Cutting planes from counting electrons and coupling spins: 5 electrons in 5 orbitals of GeS⁺ at 1.88 Å

GeS⁺, with its nuclei 1.88 Å apart along z. We keep 5 electrons in 5 localized ROHF/def2-TZVP orbitals of the doublet, and freeze the other 42. Filled in the mean field: 1 = s(Ge), 2 = π(Ge–S). Half filled: 3 = π′(Ge–S). Empty: 4 = π*(Ge–S), 5 = π*′(Ge–S).

H = Σ h_pq E_pq + ½ Σ (pq|rs)(E_pq E_rs − δ_qr E_ps), where E_pq = a_p†a_q + b_p†b_q, and a and b annihilate up and down electrons. Our bounds are for this finite model, defined by these rounded integrals, with h_pq = h_qp, (pq|rs) = (qp|rs) = (rs|pq) and all others zero. All energies are in millihartree.
h11 = −1879, h22 = −1980, h33 = −1985, h44 = −1609, h55 = −1605, h24 = 28, h35 = 9
(11|11) = 445, (11|22) = 238, (11|33) = 234, (11|44) = 347, (11|55) = 353, (22|22) = 437, (22|33) = 400, (22|44) = 292, (22|55) = 268, (33|33) = 458, (33|44) = 273, (33|55) = 282, (44|44) = 337, (44|55) = 305, (55|55) = 344
(12|12) = 8, (13|13) = 6, (14|14) = 68, (15|15) = 71, (23|23) = 23, (24|24) = 51, (25|25) = 5, (34|34) = 5, (35|35) = 41, (45|45) = 18
(11|24) = 53, (11|35) = 46, (22|24) = −60, (22|35) = −44, (33|24) = −54, (33|35) = −59, (44|24) = 26, (44|35) = 16, (55|24) = 23, (55|35) = 28
(12|14) = 22, (13|15) = 19, (23|25) = −4, (23|34) = −6, (23|45) = 8, (24|35) = 35, (25|34) = 5, (25|45) = 5, (34|45) = 3

How far can a lower bound on the energy E of the lowest doublet be raised by linear inequalities that can be derived by hand, with no new matrix conditions? The variational 2-RDM (two-electron reduced density matrix) lower bound, or bootstrap, is a semidefinite program. Its unknowns are the one- and two-body moments (expectation values), and it minimizes ⟨H⟩ under conditions that the true state meets. The moments that it finds, the minimizer, need not be those of any state. They can be taken real, and averaged over spin rotations and the changes of orbitals' signs that leave H unchanged. For an open shell, averaging over rotations makes the program smaller but the bound weaker. We start with the sum rules ⟨N⟩ = 5, ⟨E_pq N⟩ = 5⟨E_pq⟩ and ⟨S²⟩ = ¾, and with ⟨O†O⟩ ≥ 0 for every O that removes two electrons (the P condition), adds two (Q) or moves one (G). At each step we try several further conditions, and keep the cheapest that gains at least nine tenths as much as the best.

For orbital 1, say, n1 = E11, m1 = 2 − n1, q1 = n1 − 1, S1 is its spin, and z1, s1 and d1 project on zero, single and double occupation. A configuration lists the number of electrons in each orbital. The upper bound comes from a trial state, here the lowest doublet eigenvector, at −6668.725. Its main configurations, with their weights rounded down, are 22100 96.3%, 02102 1.2%, 02120 0.92%, 20120 0.49%, 21011 0.39%, 02201 0.24%. Numbers are computed in floating point unless they are called proved. Proved bounds are rounded outwards. Unproved energies and gains can be off by 1 in their last digit, as we round them so that they add up. Working uses the printed numbers, an expectation value given without working uses the unrounded moments, and a 0 may be a small number rounded.

Step 1. P, Q and G give −6682.150, which leaves a gap of 13.425. We show a few of the moments, rounded, in units of 10⁻³. We mostly pick ones that differ a lot from the trial state's, or that a test below depends on.
moment | meaning | trial state | minimizer
d4 | π*(Ge–S) doubly occupied | 15 | 29
m2 | holes in π(Ge–S) | 17 | 339
q3 | excess electrons in π′(Ge–S) | −2 | 295
m1n4 | holes in s(Ge) times electrons in π*(Ge–S) | 38 | 109
m2n4 | holes in π(Ge–S) times electrons in π*(Ge–S) | 27 | 106
S2·S4 | spin correlation of π(Ge–S) and π*(Ge–S) | −3 | −15
E42E53 | electrons from π(Ge–S) to π*(Ge–S) and from π′(Ge–S) to π*′(Ge–S) | −85 | −255
Against the trial state, the minimizer changes the terms of H that move no electrons by +20.48. Among the others, it saves most on moving two electrons from π(Ge–S) and π′(Ge–S) to π*(Ge–S) and π*′(Ge–S) (−11.33), then an electron from π′(Ge–S) to π*′(Ge–S) (−7.40), then an electron from π(Ge–S) to π*(Ge–S) (−5.56).

To find the numbered tests, we scan thousands of simple inequalities at the minimizer, and pick a few that it breaks, favouring short ones with a large estimated gain.

(1) The spin of π(Ge–S) can couple to π*(Ge–S) only while that holds one electron, and S2·S4 is −¾ in a singlet and ¼ in a triplet. So S2·S4 ≥ −¾ s4.
⟨¾ s4 + S2·S4⟩ = ¾(6) + (−15) = −10.5, which is impossible. The trial state gives 1.5.

(2) W = S2·S4 − S1·S4 vanishes unless π*(Ge–S) has an unpaired electron. If only orbital 2 has one too, W ≥ −¾, and if only 1 has, W ≥ −¼. If both have, W is 0 in the quartet and ±½√3 in the doublets. So, rounding down, W ≥ −⅞ s4.
⟨⅞ s4 + S2·S4 − S1·S4⟩ = ⅞(6) + (−15) − 3 = −12.75, which is impossible. The trial state gives 2.2. Mixing in 12.75/14.95 ≈ 85% of the trial state would repair it, so alone it can close at most that much of the gap.

(3) An odd number of electrons in s(Ge), π(Ge–S) and π*(Ge–S) leaves a net spin. With Y = m1 + m2 − n4 − 1 and T = S1 − S2 − S4, Y + 2Tz is odd, so its square is at least 1, and averaging over rotations gives 3Y² + 4T² ≥ 3.
⟨Y²⟩ = ⟨1 − m1 − m2 + 3 n4 + 2 z1 + 2 z2 + 2 d4 + 2 m1m2 − 2 m1n4 − 2 m2n4⟩ = 1000 − 87 − 339 + 3(64) + 2(36) + 2(13) + 2(29) + 2(77) − 2(109) − 2(106) = 646
⟨T²⟩ = ⟨¾ s1 + ¾ s2 + ¾ s4 − 2 S1·S2 − 2 S1·S4 + 2 S2·S4⟩ = ¾(15) + ¾(313) + ¾(6) − 2(9) − 2(3) + 2(−15) = 196.5
⟨3Y² + 4T² − 3⟩ = 3(646) + 4(196.5) − 3000 = −276, which is impossible. The trial state gives 11.7.

A condition's cost is its number of Lagrange multipliers: one for an equation or inequality, and r(r + 1)/2 for each spin block with r rows, which makes 1000 for P, Q and G. Its gain is the rise in the bound when we add it and solve again.
condition | cost | gain
(1) alone | 1 | 0.345
(2) alone | 1 | 0.481
(3) alone | 1 | 0.610
(1) for every choice of orbitals | 20 | 0.675
(3) for every choice of orbitals | 30 | 1.280
(2) for every choice of orbitals | 60 | 0.833
We keep (3) for every choice of orbitals, and the gap falls to 12.145.

Step 2.
moment | meaning | trial state | minimizer
d4 | π*(Ge–S) doubly occupied | 15 | 30
d5 | π*′(Ge–S) doubly occupied | 13 | 31
m2 | holes in π(Ge–S) | 17 | 271
m1m2 | holes in s(Ge) times holes in π(Ge–S) | 1 | 94
E42E53 | electrons from π(Ge–S) to π*(Ge–S) and from π′(Ge–S) to π*′(Ge–S) | −85 | −215

(4) The spin of π(Ge–S) can couple to π*′(Ge–S) only while that holds one electron. So S2·S5 ≤ ¼ s5.
⟨¼ s5 − S2·S5⟩ = ¼(11) − 9 = −6.25, which is impossible. The trial state gives 1.3. So alone it can close at most 6.25/7.55 ≈ 83% of the gap.

(5) The spin of π*(Ge–S) can't pair fully with π(Ge–S) and π*′(Ge–S) at once. They have spin j ≤ 1, and its product with a spin ½ is at least −(j + 1)/2. So S4·(S2 + S5) ≥ −s4.
⟨s4 + S2·S4 + S4·S5⟩ = 3 + (−10) + (−1) = −8, which is impossible. The trial state gives 2.2. So alone it can close at most 8/10.2 ≈ 78% of the gap.

(6) An orbital that is empty or doubly occupied acts as a spin ½ (Anderson's pseudospin), which adding a pair flips. W = ¼[(n1 − 1)(n2 − 1) + (E12² + E21²)] is a product of the pseudospins of s(Ge) and π(Ge–S). It is ¼ or −¾ if neither is singly occupied, and otherwise 0. So W ≤ ¼(1 − s2).
⟨¼(1 − s2) − W⟩ = ⟨¼ m1 + ½ z2 − ¼ m1m2 − ½ E21²⟩ = ¼(94) + ½(12) − ¼(94) − ½(18) = −3, which is impossible. The trial state gives 8.5. So alone it can close at most 3/11.5 ≈ 26% of the gap.

A triangle inequality says that the probabilities of an occupation pattern on three spin orbitals and of its opposite have a nonnegative sum.
condition | cost | gain
(4) alone | 1 | 0.141
(5) alone | 1 | 0.165
(6) alone | 1 | 0.035
(4), (5) and (6) | 3 | 0.257
(4) for every choice of orbitals | 20 | 0.386
(6) for every choice of orbitals | 20 | 0.035
(1) for every choice of orbitals | 20 | 0.264
(5) for every choice of orbitals | 30 | 0.228
(2) for every choice of orbitals | 60 | 0.456
all triangle inequalities | 240 | 0.534
We keep all triangle inequalities, and the gap falls to 11.611.

Step 3. The unit is now 10⁻⁴.
moment | meaning | trial state | minimizer
d4 | π*(Ge–S) doubly occupied | 146 | 300
m2 | holes in π(Ge–S) | 172 | 2474
q3 | excess electrons in π′(Ge–S) | −16 | 2087
S1·S4 | spin correlation of s(Ge) and π*(Ge–S) | 0 | 37
E42E53 | electrons from π(Ge–S) to π*(Ge–S) and from π′(Ge–S) to π*′(Ge–S) | −845 | −1955

(7) The spin of s(Ge) can couple to π*(Ge–S) only while that holds one electron. So S1·S4 ≤ ¼ s4.
⟨¼ s4 − S1·S4⟩ = ¼(77) − 37 = −17.75, which is impossible. The trial state gives 14.9. So alone it can close at most 17.75/32.65 ≈ 54% of the gap.

condition | cost | gain
(7) alone | 1 | 0.072
(7) for every choice of orbitals | 20 | 0.077
(4) for every choice of orbitals | 20 | 0.077
(2) for every choice of orbitals | 60 | 0.187
We keep (2) for every choice of orbitals, and the gap falls to 11.424.

One more scan finds no promising inequality that differs much from the earlier tests, so we stop.

Erdahl's T1 condition is ⟨O†O + OO†⟩ ≥ 0 for any sum O of products of three annihilators. The three-body terms cancel. T2 is like T1, but for products of a creator followed by two annihilators. T2′ extends T2 by letting each of its two squares add its own single annihilators, on any of the same orbitals, to O.
These three additions cost 330, and close 15% of the gap. Leaving out each addition in turn would lose 0.000, 0.265 and 0.187. So (3) for every choice of orbitals could now be dropped. For comparison, P, Q and G would leave 4.824 with all of T1 at a cost of 875, or 0.962 with all of T2′ at a cost of 10455. On top of all of T2′, our inequalities would still gain 0.017, so it doesn't imply them all.

For the member of the multiplet with Sz = S, which S₊ annihilates, instead of the average over rotations, P, Q and G alone would cost 2795 and leave an energy gap of 6.117.

For the conditions that we kept, the Lagrange multipliers write H as a constant plus terms with nonnegative expectation values (a sum-of-squares certificate, too long to print). Rounding them and the trial state, checking in exact arithmetic and rounding the result outwards proves −6680.150 ≤ E ≤ −6668.725.
Evaluating the certificate in the trial state shows where the remaining gap is, rounded so as to add up: 1.275 in P, 1.702 in Q, 6.972 in G, 0.304 in (3) for every choice of orbitals, 0.805 in all triangle inequalities and 0.366 in (2) for every choice of orbitals.